A two-dimensional donor with Rashba coupling, in a Zeeman field

In effective atomic units, H = ½p² + 0.25(σ_xp_y − σ_yp_x) − ½σ_z − 1/r, with Pauli matrices σ. Enclose E, the second level with J_z = L_z + σ_z/2 = 1/2, in the 2D continuum.

Bounds, including intermediate ones, are rounded outwards (lower ones down, upper ones up), and each ε up to which W ≥ 0 is proved is rounded down. Gaps and percentages come from the printed numbers.

Without the attraction, H₀ has the lowest band ½p² − √((0.25p_y)² + (0.25p_x)² + 0.5²). At its minimum the spin lies along the field, and the energy is E₀ = −0.5.

Giving 0.44p² to the attraction puts its second level in this sector, n = 3/2, at −(2/9)/0.88. Then the band of H₀ − 0.44p² starts at −0.25²/0.24 − 0.12·0.5²/0.125 ≥ −0.5005. Together, E ≥ −0.7531.

To prove E ≥ ε, show that H − ε has at most one negative eigenvalue. For a share t of the kinetic energy, write H − ε = [t(p² + λ²)/2 − 1/r] + W. The bracket is diagonal in the Sturmians, which are Coulomb functions with the common exponent λ and ⟨1/r⟩ = 1. Its entries are tλn − 1, with n = radial nodes + |m| + ½, so only the first few are negative. If W ≥ 0, then W ≥ WP(PWP)⁻¹PW for any projector P (Aronszajn), and with P on a few Sturmians that leaves a finite matrix.

Now P takes all Sturmians with n ≤ N. The upper bound is Rayleigh–Ritz's in the same shells, with its own λ, and both are checked in interval arithmetic.
N | functions | λ | t | lower | upper | gap/binding | seconds, given λ
3/2 | 3 | 0.7 | 0.905 | −0.7432 | −0.722 | 0.089 | 0.01
5/2 | 5 | 0.9 | 0.58 | −0.73780 | −0.73683 | 0.0041 | 0.009
9/2 | 9 | 0.9 | 0.58 | −0.7372541 | −0.7372501 | 1.7e-5 | 0.009
13/2 | 13 | 1 | 0.47 | −0.737251425 | −0.737251412 | 5.5e-8 | 0.009
The binding energy obeys 0.237251412 ≤ E₀ − E ≤ 0.237251425, and relative gaps use its lower end. The earlier lower bound falls short of the best upper one by 6.7% (shared kinetic energy).

At N = 9/2 and λ = 0.9, a small t leaves more Sturmians with tλn < 1, and a large t makes W ≥ 0 fail sooner:
t | 1/(tλ) | W ≥ 0 is proved up to ε = | lower
0.06 | 18.5 | −0.5243 | none found
0.1 | 11.1 | −0.5405 | none found
0.3 | 3.70 | −0.6215 | −0.737267
0.58 | 1.92 | −0.7349 | −0.7372541
0.79 | 1.41 | −0.8200 | −0.8200

The best Ritz function's moments (uncertified) are ⟨1/r⟩ ≈ 0.464, ⟨r⟩ ≈ 3.29, ⟨σ_xp_y − σ_yp_x⟩ ≈ −0.123 and ⟨σ_z⟩ ≈ 0.980. The weights of abs(m) = 0 and 1 are 0.98995 and 0.01005.

Other levels, bounded the same way:
sector | level | lower | upper | level − E ≥ | ≤
J_z = −1/2 | 1 | −1.59966 | −1.59965 | −0.86241 | −0.86239
J_z = 3/2 | 1 | −0.74457 | −0.74456 | −0.00732 | −0.00730
J_z = −3/2 | 1 | −0.59335 | −0.59334 | 0.14390 | 0.14392
J_z = 1/2 | 1 | −2.54601 | −2.54600 | −1.80876 | −1.80874

Varying the Zeeman field:
Zeeman field | E₀ | binding at least | at most
0 | −0.03125 | 0.24621 | 0.24622
0.25 | −0.25 | 0.24512 | 0.24513
0.5 | −0.5 | 0.23725 | 0.23726
1 | −1 | 0.23134 | 0.23135
2 | −2 | 0.22745 | 0.22746